Mean-field theory and entanglement in the transverse-field Ising model on the complete bipartite graph of 2 + 3 sites

Each site has a spin ½ with Pauli matrices X, Y, Z, and a string is a product of these. Is the lowest energy of a product of single-site states also a lower bound on the lowest eigenvalue E₀?
  (a) H = Z₁Z₃ + Z₁Z₄ + Z₁Z₅ + Z₂Z₃ + Z₂Z₄ + Z₂Z₅ − 2X₁ − 2X₂ − 5X₃ − 5X₄ − 5X₅
  (b) H = Z₁Z₃ + Z₁Z₄ + Z₁Z₅ + Z₂Z₃ + Z₂Z₄ + Z₂Z₅ − 4X₁ − 4X₂ − 2X₃ − 2X₄ − 2X₅

Bounds are rounded outwards (lower ones down, upper ones up). Percentages come from the rounded numbers as printed.

(a) Such a product, with Bloch vectors (xᵢ, yᵢ, zᵢ), has the energy E = z₁z₃ + z₁z₄ + z₁z₅ + z₂z₃ + z₂z₄ + z₂z₅ − 2x₁ − 2x₂ − 5x₃ − 5x₄ − 5x₅. Each vector has length at most 1, so with one Lagrange multiplier for each site,
  L = 2(x₁² + z₁²) + 2(x₂² + z₂²) + 5(x₃² + z₃²) + 5(x₄² + z₄²) + 5(x₅² + z₅²) ≤ 19,
and completing the squares gives
  2E + L + 19 = 2(x₁ − 1)² + 2(x₂ − 1)² + 5(x₃ − 1)² + 5(x₄ − 1)² + 5(x₅ − 1)² + (1/5)(z₁ + z₂ + 5z₃)² + (1/5)(z₁ + z₂ + 5z₄)² + (1/5)(z₁ + z₂ + 5z₅)² + (1/35)(7z₁ − 3z₂)² + (8/7)z₂².
So every product of single-site states, and every mixture of them, has E ≥ −(19 + 19)/2 = −19.

Now allow entanglement, and take these blocks side by side (unnormalized, with Z = 1 on ↑):
  5|↑↑⟩ + 6|↑↓⟩ + 6|↓↑⟩ + 5|↓↓⟩ on sites 1 and 3, with ⟨X₁⟩ = ⟨X₃⟩ = 60/61, ⟨Z₁⟩ = ⟨Z₃⟩ = 0, ⟨Z₁Z₃⟩ = −11/61
  5|↑↑↑⟩ + 6|↑↑↓⟩ + 6|↑↓↑⟩ + 7|↑↓↓⟩ + 7|↓↑↑⟩ + 6|↓↑↓⟩ + 6|↓↓↑⟩ + 5|↓↓↓⟩ on sites 2, 4 and 5, with ⟨X₂⟩ = 71/73, ⟨Z₂⟩ = ⟨Z₄⟩ = ⟨Z₅⟩ = 0, ⟨X₄⟩ = ⟨X₅⟩ = 72/73, ⟨Z₂Z₄⟩ = ⟨Z₂Z₅⟩ = −12/73
A term's mean is the product of its parts' means in the blocks. This gives ⟨H⟩ = −11/61 − 12/73 − 12/73 − 2·(60/61) − 2·(71/73) − 5·(60/61) − 5·(72/73) − 5·(72/73) ≤ −19.2025. That is 1.1% deeper than the bound on products. So mean-field theory gives no lower bound, and every ground state is entangled.

On any set of mutually anticommuting strings P, Σ⟨P⟩² ≤ 1, because the operator Σ⟨P⟩P has the mean Σ⟨P⟩² and squares to that same number. These inequalities can be added with weights. The weighted sets
  1 × {Z₁Z₃, X₁}
  4 × {Z₁Z₃, X₃}
  1 × {Z₂Z₃, X₂}
  4 × {Z₂Z₃, X₃}
  5 × {Z₁Z₄, X₄}
  2 × {Z₂Z₄, X₂}
  3 × {Z₂Z₄, X₄}
  2 × {Z₁Z₅, X₁}
  3 × {Z₁Z₅, X₅}
  5 × {Z₂Z₅, X₅}
add up to 5⟨Z₁Z₃⟩² + 5⟨Z₁Z₄⟩² + 5⟨Z₁Z₅⟩² + 5⟨Z₂Z₃⟩² + 5⟨Z₂Z₄⟩² + 5⟨Z₂Z₅⟩² + 3⟨X₁⟩² + 3⟨X₂⟩² + 8⟨X₃⟩² + 8⟨X₄⟩² + 8⟨X₅⟩² ≤ 30. By Cauchy–Schwarz, with each squared coupling divided by its coefficient in that sum,
  ⟨H⟩² ≤ 30·(1/5 + 1/5 + 1/5 + 1/5 + 1/5 + 1/5 + 4/3 + 4/3 + 25/8 + 25/8 + 25/8) = 1589/4,
so all states have ⟨H⟩ ≥ −√1589/2 ≥ −19.9312.

Hence −19.9312 ≤ E₀ ≤ −19.2025, a gap of 3.8% of the trial energy's depth below the spectrum's mean (at 0). Numerically (uncertified) E₀ ≈ −19.4591, so the lower bound has 65% of the slack.

(b) Here E = z₁z₃ + z₁z₄ + z₁z₅ + z₂z₃ + z₂z₄ + z₂z₅ − 4x₁ − 4x₂ − 2x₃ − 2x₄ − 2x₅. With
  L = 4(x₁² + z₁²) + 4(x₂² + z₂²) + 2(x₃² + z₃²) + 2(x₄² + z₄²) + 2(x₅² + z₅²) ≤ 14,
we have
  2E + L + 14 = 4(x₁ − 1)² + 4(x₂ − 1)² + 2(x₃ − 1)² + 2(x₄ − 1)² + 2(x₅ − 1)² + (1/2)(z₁ + z₂ + 2z₃)² + (1/2)(z₁ + z₂ + 2z₄)² + (1/2)(z₁ + z₂ + 2z₅)² + (1/10)(5z₁ − 3z₂)² + (8/5)z₂².
So every product of single-site states has E ≥ −(14 + 14)/2 = −14.

Now allow entanglement, and take these blocks side by side:
  5|↑↑⟩ + 6|↑↓⟩ + 6|↓↑⟩ + 5|↓↓⟩ on sites 1 and 3, with ⟨X₁⟩ = ⟨X₃⟩ = 60/61, ⟨Z₁⟩ = ⟨Z₃⟩ = 0, ⟨Z₁Z₃⟩ = −11/61
  4|↑↑↑⟩ + 5|↑↑↓⟩ + 5|↑↓↑⟩ + 6|↑↓↓⟩ + 6|↓↑↑⟩ + 5|↓↑↓⟩ + 5|↓↓↑⟩ + 4|↓↓↓⟩ on sites 2, 4 and 5, with ⟨X₂⟩ = 49/51, ⟨Z₂⟩ = ⟨Z₄⟩ = ⟨Z₅⟩ = 0, ⟨X₄⟩ = ⟨X₅⟩ = 50/51, ⟨Z₂Z₄⟩ = ⟨Z₂Z₅⟩ = −10/51
This gives ⟨H⟩ = −11/61 − 10/51 − 10/51 − 4·(60/61) − 4·(49/51) − 2·(60/61) − 2·(50/51) − 2·(50/51) ≤ −14.2388. That is 1.7% deeper than the bound on products, so the ground state is entangled.

The weighted sets
  2 × {Z₁Z₃, X₁}
  2 × {Z₁Z₃, X₃}
  2 × {Z₂Z₃, X₂}
  1 × {Z₂Z₃, X₃}
  3 × {Z₁Z₄, X₄}
  4 × {Z₂Z₄, X₂}
  4 × {Z₁Z₅, X₁}
  3 × {Z₂Z₅, X₅}
add up to 4⟨Z₁Z₃⟩² + 3⟨Z₁Z₄⟩² + 4⟨Z₁Z₅⟩² + 3⟨Z₂Z₃⟩² + 4⟨Z₂Z₄⟩² + 3⟨Z₂Z₅⟩² + 6⟨X₁⟩² + 6⟨X₂⟩² + 3⟨X₃⟩² + 3⟨X₄⟩² + 3⟨X₅⟩² ≤ 21. By Cauchy–Schwarz,
  ⟨H⟩² ≤ 21·(1/4 + 1/3 + 1/4 + 1/3 + 1/4 + 1/3 + 16/6 + 16/6 + 4/3 + 4/3 + 4/3) = 931/4,
so all states have ⟨H⟩ ≥ −7√19/2 ≥ −15.2562.

Hence −15.2562 ≤ E₀ ≤ −14.2388, a gap of 7.1% of the trial energy's depth below the spectrum's mean (at 0). Numerically E₀ ≈ −14.5521, so the lower bound has 69% of the slack.